Moment hierarchy for a Kitaev–Heisenberg-type model on a three-coordinated tetragonal net, K = (−1, −1), J = −0.2

Spins 1/2 with Pauli matrices σ = (X, Y, Z) sit on an infinite three-coordinated tetragonal net. Its 3D cell has eight sites (A1 to A8), and A7(−1,0,0) is A7 shifted by (−1,0,0) cells. Each cell's twelve bonds form two symmetry classes:
class 1, K₁ = −1: x-bonds A1–A4, A2–A3, A5–A8, A6–A7 (making dimers)
class 2, K₂ = −1: y-bonds A1–A7(−1,0,0), A2–A8(−1,0,1), A3–A4(0,1,1), A5–A6(0,1,0); z-bonds A1–A2, A3–A5, A4–A6, A7–A8 (making chains)
H = Σ K σᵞᵢσᵞⱼ + J Σ σᵢ·σⱼ counts each bond once, with J = −0.2. Here γ is the bond's own axis. Bound the ground-state energy per site, e.

Bounds and proved ranges are rounded outwards (lower ends down, upper ends up). Gaps and percentages come from the printed numbers.

Let k₁, k₂ be the means of ⟨σᵞσᵞ⟩ over each class and c₁, c₂ those of ⟨σ·σ⟩ over each class. Then e = −0.5 k₁ − k₂ − 0.1 c₁ − 0.2 c₂. A symmetry that permutes the bonds' axes permutes X, Y and Z with them, by a rotation that includes time reversal if the permutation is odd. One bond is diagonal in Bell states, with levels 1.6, 0.8, −1.2, −1.2. Term by term, e ≥ −(3/2) × 1.2 = −1.8000.

Any state bounds e from above. These repeat a unit along the given cell vectors, perhaps with commuting or disjoint gates on top, so that interval arithmetic can evaluate them on the infinite lattice.
optimized unit | repeated by | e ≤
eight unentangled spins | (1,0,0) (0,1,0) (0,0,1) | −0.8 + 10⁻⁶
eight spins with 12 commuting gates exp(−iθSᶻSᶻ), one a bond, in local axes | (1,0,0) (0,1,0) (0,0,1) | −0.9661
one 16-site cluster | (1,1,0) (1,−1,−1) (0,0,1) | −0.9731
one 16-site cluster joined by four 4-site gates | (1,1,0) (1,−1,−1) (0,0,1) | −0.9762

The matrix ⟨P†Q⟩ over any list of operators is positive semidefinite in every state. A ground state averaged over symmetries keeps its energy, so entries can be equated under translations and 16 point operations, and many vanish or coincide by spin symmetries and time reversal. Optimizing over the remaining entries, or moments, is a semidefinite program, whose dual certificate is verified in interval arithmetic. The list is centred on A1, with 1 included, and reach is the sum of an operator's sites' distances from the centre, in bonds. For example, with A1, A4, A7(−1,0,0), A2 as sites 0 to 3, the matrix's real part includes
P \ Q | X₀ | X₁ | X₂ | iZ₀Y₂ | iZ₀Y₃
X₀ | 1 | k₁ | ⟨X₀X₂⟩ | k₂ | ⟨Y₀Y₃⟩
X₁ | k₁ | 1 | ⟨X₁X₂⟩ | 0 | 0
X₂ | ⟨X₀X₂⟩ | ⟨X₁X₂⟩ | 1 | −⟨Y₀Y₃⟩ | 0
iZ₀Y₂ | k₂ | 0 | −⟨Y₀Y₃⟩ | 1 | ⟨Y₂Y₃⟩
iZ₀Y₃ | ⟨Y₀Y₃⟩ | 0 | 0 | ⟨Y₂Y₃⟩ | 1

rung | operators added (how many) | moments | e ≥ | relative gap to −0.9762 | uncertified k₁, k₂, c₁, c₂ | seconds
1 | X, Y, Z to reach 1 (12); H's own bond strings to reach 1 (9) | 10 | −1.1442 | 17% | 0.58, 0.58, 0.93, 0.93 | <0.1
2 | X, Y, Z to reach 3 (66); H's own bond strings to reach 3 (27) | 208 | −1.1442 | 17% | 0.58, 0.58, 0.93, 0.93 | <0.1
3 | other Pauli strings on bonds to reach 3 (54) | 328 | −1.0777 | 10% | 0.55, 0.55, 0.82, 0.82 | 0.1
4 | products of spins two steps apart to reach 2 (81) | 717 | −1.0630 | 8.9% | 0.56, 0.56, 0.75, 0.75 | 0.3
5 | three-spin products to reach 3 (243) | 1326 | −1.0293 | 5.4% | 0.53, 0.53, 0.79, 0.79 | 2
6 | other Pauli strings on bonds to reach 5 (126); products of spins two steps apart to reach 4 (216) | 4237 | −1.0214 | 4.6% | 0.53, 0.53, 0.78, 0.78 | 19
Three-spin products live on connected triples.

Starting from rung 5's −1.0293, each group of operators is either dropped or extended by one shell, and the extensions' gains were used to choose rung 6:
operators | e ≥ if dropped | next reach (how many) | moments | e ≥ if extended
X, Y, Z | −1.0299 | 4 (132) | 2482 | −1.0291
H's own bond strings | −1.0293 | 5 (63) | 1902 | −1.0280
other Pauli strings on bonds | −1.0299 | 5 (126) | 2084 | −1.0246
products of spins two steps apart | −1.0302 | 4 (216) | 3179 | −1.0230
three-spin products | −1.0630 | 5 (324) | 3077 | −1.0287
Dropping three-spin products costs most, 0.0337 or 63% of that rung's gap. Of the extensions that were run, that of products of spins two steps apart gains most, 0.0063 or 12% of that rung's gap. Adding other Pauli strings on bonds gained 0.0665 at first, but only 0.0006 of that is lost by dropping them now.

Rung 6 raises the −1.8000 found by hand to −1.0214, with a separate certificate that isn't printed. So −1.0214 ≤ e ≤ −0.9762, which is 0.1762 to 0.2214 below the unentangled state's −0.8. Diagonalizing 16 sites with periods (1,1,0) (1,−1,−1) (0,0,1) gives an uncertified −1.0074. Minimizing and maximizing a mean under rung 5 and e ≤ −0.9762 bounds it too.
symmetry-averaged mean | rung 6, uncertified | best trial state | proved range
k₁ | 0.525 | 0.344 | 0.144 to 0.886
k₂ | 0.525 | 0.553 | 0.257 to 0.650
c₁ | 0.777 | 0.868 | not run
c₂ | 0.777 | 0.823 | 0.429 to 0.966

At other values of J, rung 5 and a state with commuting gates, its repeating unit and angles chosen afresh for each row, give these bounds, beside the rung's uncertified means:
J | e ≥ | e ≤ | relative gap | k₁ | k₂ | c₁ | c₂
−0.8 | −1.8293 | −1.7938 | 2.0% | 0.47 | 0.47 | 0.94 | 0.94
−0.6 | −1.5508 | −1.5100 | 2.7% | 0.48 | 0.48 | 0.92 | 0.92
−0.4 | −1.2813 | −1.2325 | 4.0% | 0.50 | 0.50 | 0.88 | 0.88
0 | −0.8204 | −0.7204 | 14% | 0.55 | 0.55 | 0.55 | 0.55
0.2 | −0.7168 | −0.6853 | 4.6% | 0.51 | 0.51 | 0.17 | 0.17
0.6 | −0.8181 | −0.8099 | 1.0% | 0.19 | 0.18 | −0.59 | −0.60